A sum of squares for a Heisenberg magnet on an infinite ladder with crossed diagonals

Site i has spin sᵢ and spin vector Sᵢ (ħ = 1). H is the sum of h over all shifts of the site numbers by multiples of 2. Enclose the ground-state energy per cell, e₀, for
  (a) h = 2S₁·S₂ + S₁·S₃ + 2S₁·S₄ + 2S₂·S₃ + S₂·S₄, with all spins 1/2
  (b) h = 2S₁·S₂ + 2S₁·S₃ + S₁·S₄ + S₂·S₃ + 2S₂·S₄, with all spins 1/2

Bounds are rounded outwards (lower ones down, upper ones up). Percentages come from the rounded numbers as printed.

(a) The aim is to write the energy as a constant plus squares A†A, whose means cannot be negative. Write [i j] for 4Sᵢ·Sⱼ. For spins ½, [i j]² = 3 − 2[i j] and [i j][j k] + [j k][i j] = 2[i k]. H is unchanged by shifts. Average the ground state over them, and write ≃ between operators that then have equal means. Let K = 4h = 2[1 2] + [1 3] + 2[1 4] + 2[2 3] + [2 4], and take
  A₁ = 24 + [1 3] + 6[2 3] + 5[3 4] + 2[3 5] + 6[3 6]
    A₁² = 882 + 46[1 3] + 216[2 3] + 190[3 4] + 88[3 5] + 216[3 6] + 12[1 2] + 10[1 4] + 4[1 5] + 12[1 6] + 60[2 4] + 24[2 5] + 72[2 6] + 20[4 5] + 60[4 6] + 24[5 6] ≃ 882 + 134[1 3] + 236[2 3] + 226[1 2] + 226[1 4] + 4[1 5] + 12[1 6] + 120[2 4] + 24[2 5] + 72[2 6]
  A₂ = [1 3] + [1 6]
    A₂² = 6 − 2[1 3] + 2[3 6] − 2[1 6] ≃ 6 − 2[1 3] + 2[1 4] − 2[1 6]
  A₃ = 5 − 4[2 6] + [4 6] + 2[5 6]
    A₃² = 88 − 72[2 6] + 8[4 6] + 12[5 6] − 8[2 4] − 16[2 5] + 4[4 5] ≃ 88 − 72[2 6] + 12[1 2] − 16[2 5] + 4[2 3]
Let W = A₁² + 6A₂² + A₃², and compare it with the energy term by term:
operator | coefficient in W | in 120K
[1 2] | 226 + 12 = 238 | 240
[1 3] | 134 + 6·(−2) = 122 | 120
[1 4] | 226 + 6·2 = 238 | 240
[2 3] | 236 + 4 = 240 | 240
[2 4] | 120 | 120
[1 5] | 4 | 0
[1 6] | 12 + 6·(−2) = 0 | 0
[2 5] | 24 − 16 = 8 | 0
[2 6] | 72 − 72 = 0 | 0
1 | 882 + 6·6 + 88 = 1006 | 0
So 120K ≃ W − 1006 + 2[1 2] − 2[1 3] + 2[1 4] − 4[1 5] − 8[2 5]. As ⟨W⟩ ≥ 0 and each bracket is −3 or 1, 4e₀ ≥ (−1006 − 6 − 2 − 6 − 4 − 8)/120 = −43/5 = −8.6.

For an upper bound, take the state, repeated every four sites, with
  S₃ + S₅ (spin 1) and S₄ + S₆ (spin 1) coupled to spin 0, with scalar product −2
In a group of sites at its largest spin p, Sᵢ acts as sᵢ/p times the group's spin, and an inner bond gives sᵢsⱼ. A bond between separate factors of the state gives ⟨Sᵢᶻ⟩⟨Sⱼᶻ⟩. Two cells give e₀ ≤ [2·(−1/2) + 2·(−1/2) + 1/4 + 2·(−1/2) + 2·(−1/2) + 1/4]/2 = −7/4 = −1.75.

Hence −2.15 ≤ e₀ ≤ −1.75, a gap of 23% of the trial energy's depth below the spectrum's mean (at 0). A ring of 12 sites gives −1.936 (uncertified).

(b) Average as before. Let K = 4h = 2[1 2] + 2[1 3] + [1 4] + [2 3] + 2[2 4], and take
  A₁ = [1 3] + 2[1 4] + 4[1 5] + 3[1 6]
    A₁² = 90 − 2[1 3] + 4[3 4] + 8[3 5] + 6[3 6] − 8[1 4] + 16[4 5] + 12[4 6] − 32[1 5] + 24[5 6] − 18[1 6] ≃ 90 + 6[1 3] + 28[1 2] − 2[1 4] + 16[2 3] + 12[2 4] − 32[1 5] − 18[1 6]
  A₂ = 9 + 2[1 3] + [3 4] + 2[3 5]
    A₂² = 108 + 28[1 3] + 16[3 4] + 28[3 5] + 4[1 4] + 8[1 5] + 4[4 5] ≃ 108 + 56[1 3] + 16[1 2] + 4[1 4] + 8[1 5] + 4[2 3]
  A₃ = 10 + [1 4] + 2[2 4] + 3[3 4] + [4 5] + 3[4 6]
    A₃² = 172 + 18[1 4] + 32[2 4] + 42[3 4] + 18[4 5] + 42[4 6] + 4[1 2] + 6[1 3] + 2[1 5] + 6[1 6] + 12[2 3] + 4[2 5] + 12[2 6] + 6[3 5] + 18[3 6] + 6[5 6] ≃ 172 + 36[1 4] + 74[2 4] + 52[1 2] + 30[2 3] + 12[1 3] + 2[1 5] + 6[1 6] + 4[2 5] + 12[2 6]
Let W = 2A₁² + 7A₂² + 6A₃²:
operator | in W | in 240K
[1 2] | 2·28 + 7·16 + 6·52 = 480 | 480
[1 3] | 2·6 + 7·56 + 6·12 = 476 | 480
[1 4] | 2·(−2) + 7·4 + 6·36 = 240 | 240
[2 3] | 2·16 + 7·4 + 6·30 = 240 | 240
[2 4] | 2·12 + 6·74 = 468 | 480
[1 5] | 2·(−32) + 7·8 + 6·2 = 4 | 0
[1 6] | 2·(−18) + 6·6 = 0 | 0
[2 5] | 6·4 = 24 | 0
[2 6] | 6·12 = 72 | 0
1 | 2·90 + 7·108 + 6·172 = 1968 | 0
So 240K ≃ W − 1968 + 4[1 3] + 12[2 4] − 4[1 5] − 24[2 5] − 72[2 6]. Thus 4e₀ ≥ (−1968 − 12 − 36 − 4 − 24 − 72)/240 = −529/60 ≥ −8.8167.

For an upper bound, take the state, repeated every four sites, with
  S₁ + S₄ (spin 1) and S₂ + S₃ (spin 1) coupled to spin 0, with scalar product −2
Two cells give e₀ ≤ [2·(−1/2) + 2·(−1/2) + 1/4 + 1/4 + 2·(−1/2) + 2·(−1/2)]/2 = −7/4 = −1.75.

Hence −2.2042 ≤ e₀ ≤ −1.75, a gap of 26% of the trial energy's depth below the spectrum's mean (at 0). A ring of 12 sites gives −1.936.